Freezing one spin at a time: a lower bound for a 16-site piece of the square lattice in the attractive Hubbard model

The sites, with one orbital each, lie on a square grid:

 1   2   3
 4   5   6
 7   8   9  10  11
        12  13  14
        15  16

The 22 nearest-neighbour bonds are 1–2–3, 4–5–6, 7–8–9–10–11, 12–13–14, 15–16, 1–4, 2–5, 3–6, 4–7, 5–8, 6–9, 9–12, 10–13, 11–14, 12–15 and 13–16. The Hamiltonian is H = −Σ tᵢⱼhᵢⱼ + U Σ nᵢ↑nᵢ↓, where hᵢⱼ = Σσ (c†ᵢσ cⱼσ + h.c.) hops along a bond. The hopping tᵢⱼ is 0.5 on the diagonals 1–5, 2–4, 2–6, 3–5, 4–8, 5–7, 5–9, 6–8, 6–10, 8–12, 9–13, 10–12, 10–14, 11–13, 12–16, 13–15 and 14–16, and 1 on the other bonds, with U = −2.

We bound E₀, the lowest energy of this finite lattice model with 14 electrons, from below using only 16×16 matrices.

Bounds are rounded outwards (lower ones down, upper ones up), unless marked “about”. Gaps and percentages come from the printed numbers.

The one-electron levels are −4.170, −3.341, −1.560, −1.538, −1.306, −0.354, 0.435, 0.637, 0.716, 1.125, 1.171, 1.344, 1.536, 1.635, 1.817 and 1.853, so 14 free electrons close a shell below a gap of 0.202. Minimizing the one-body part and the interaction separately gives about −37.67. From above, the best determinant found gives −30.196 and a matrix-product state of bond dimension 200 gives E₀ ≤ −31.038, a correlation energy of 0.842.

Every multiplet has a state with seven electrons of each spin. Write H = H↑ + H↓, where H↑ has the up spins' one-body terms and half of the interaction. The down electrons don't move in H↑ (a Falicov–Kimball model), so its minimum is found by freezing them on seven sites, lowering those by 1, and filling the lowest seven levels. H↓ has the same minimum. There are 11,440 patterns, in 5,790 symmetry classes, and all were bounded in interval arithmetic in 0.4 s. These are the lowest eight and the highest two. A bond is cut if just one of its ends holds a frozen electron.

frozen on | equivalent patterns | nearest-neighbour bonds cut | moving electrons there | energy ≥
{1, 3, 7, 9, 10, 14, 15} | 2 | 15 | 4.59 | −15.9239
{1, 3, 7, 9, 11, 13, 15} | 1 | 18 | 4.70 | −15.8992
{1, 3, 7, 8, 10, 14, 15} | 2 | 14 | 4.56 | −15.8977
{1, 3, 7, 9, 11, 14, 15} | 2 | 14 | 4.59 | −15.8934
{1, 3, 7, 8, 9, 10, 14} | 2 | 12 | 4.46 | −15.8908
{1, 3, 7, 9, 10, 14, 16} | 2 | 15 | 4.50 | −15.8876
{1, 3, 7, 8, 10, 14, 16} | 2 | 14 | 4.50 | −15.8723
{1, 3, 7, 9, 10, 12, 14} | 2 | 14 | 4.47 | −15.8577
{5, 6, 8, 9, 12, 13, 14} | 2 | 9 | 3.54 | −14.9691
{4, 5, 6, 9, 12, 13, 14} | 2 | 11 | 3.65 | −14.9668

With {1, 3, 7, 9, 10, 14, 15} frozen, the filled levels are −4.567, −3.704, −2.133, −2.094, −1.915, −1.196 and −0.316, and the next is 0.186. Before rounding, the filled levels add up to the table's first energy, so E₀ ≥ 2×(−15.9239) = −31.8478. That closes 88% of the distance from −37.67 to the upper bound and leaves 96% of the correlation energy.

Nothing yet makes the frozen and the moving electrons share one density, as the two spins do at Sᶻ = 0 in any multiplet. Adding Σ wᵢ(nᵢ↑ − nᵢ↓) to H↑ and subtracting it from H↓ leaves H unchanged, and keeps the halves mirror images. A moving electron now pays wᵢ and a frozen one −wᵢ. The table gives mean densities per spin and site for the pattern above, each rounded on its own, and tuned values of w, with w₁ = 0.

equivalent sites | frozen | moving | trial state | w
1 | 1 | 0.67 | 0.59 | 0
2, 4 | 0 | 0.28 | 0.34 | 0.18
3, 7 | 1 | 0.68 | 0.60 | 0.01
5 | 0 | 0.25 | 0.28 | 0.24
6, 8 | 0 | 0.30 | 0.37 | 0.16
9 | 1 | 0.57 | 0.46 | 0.12
10, 12 | 1/2 | 0.48 | 0.42 | 0.16
11, 15 | 1/2 | 0.41 | 0.45 | 0.11
13 | 0 | 0.23 | 0.28 | 0.24
14, 16 | 1/2 | 0.50 | 0.51 | 0.14

lowest patterns now | bonds cut | filled levels' sum ≥ | Σw over the pattern | energy ≥
{1, 3, 5, 7, 9, 10, 14} | 17 | −15.0380 | 0.68 | −15.7180
{1, 6, 8, 9, 11, 13, 15} | 16 | −14.8178 | 0.9 | −15.7178
{1, 2, 4, 9, 11, 13, 15} | 16 | −14.7765 | 0.94 | −15.7165
{1, 3, 5, 7, 10, 14, 16} | 17 | −15.0156 | 0.7 | −15.7156
{1, 3, 7, 9, 11, 13, 15} | 18 | −15.1146 | 0.6 | −15.7146
{4, 8, 10, 11, 13, 14, 15} | 11 | −14.6144 | 1.1 | −15.7144

So E₀ ≥ 2×(−15.7180) = −31.4360, and the gap shrinks by 51%, to 47% of the correlation energy. For other U and electron numbers N the same steps give:

U | N | a lowest pattern at w = 0 | bonds cut | E₀ ≥ | with tuned w | E₀ ≤ (determinant)
−4 | 14 | {1, 3, 7, 9, 11, 13, 15} | 18 | −41.910 | −41.322 | −38.334
0.5 | 14 | {2, 4, 5, 6, 8, 10, 13} | 13 | −22.435 | −22.234 | −22.092
2 | 14 | {2, 4, 5, 6, 11, 12, 13} | 14 | −19.377 | −18.925 | −17.564
4 | 14 | {4, 5, 8, 10, 13, 14, 15} | 13 | −16.459 | −16.045 | −12.880
8 | 14 | {2, 5, 8, 10, 13, 14, 15} | 13 | −12.960 | −12.682 | −8.535
16 | 14 | {2, 5, 8, 10, 13, 14, 15} | 13 | −9.994 | −9.831 | −5.677
−2 | 8 | {2, 4, 6, 8} | 12 | −24.257 | −24.113 | −23.333
−2 | 10 | {2, 4, 9, 11, 15} | 14 | −28.009 | −27.768 | −27.009
−2 | 12 | {1, 3, 7, 9, 14, 15} | 14 | −30.589 | −30.179 | −29.213
−2 | 16 | {1, 3, 7, 8, 10, 11, 14, 15} | 12 | −32.731 | −32.411 | −31.006
−2 | 18 | {1, 3, 7, 10, 11, 12, 14, 15, 16} | 12 | −33.423 | −33.016 | −31.680
−2 | 20 | {1, 3, 6, 7, 10, 11, 12, 14, 15, 16} | 13 | −33.738 | −33.348 | −32.249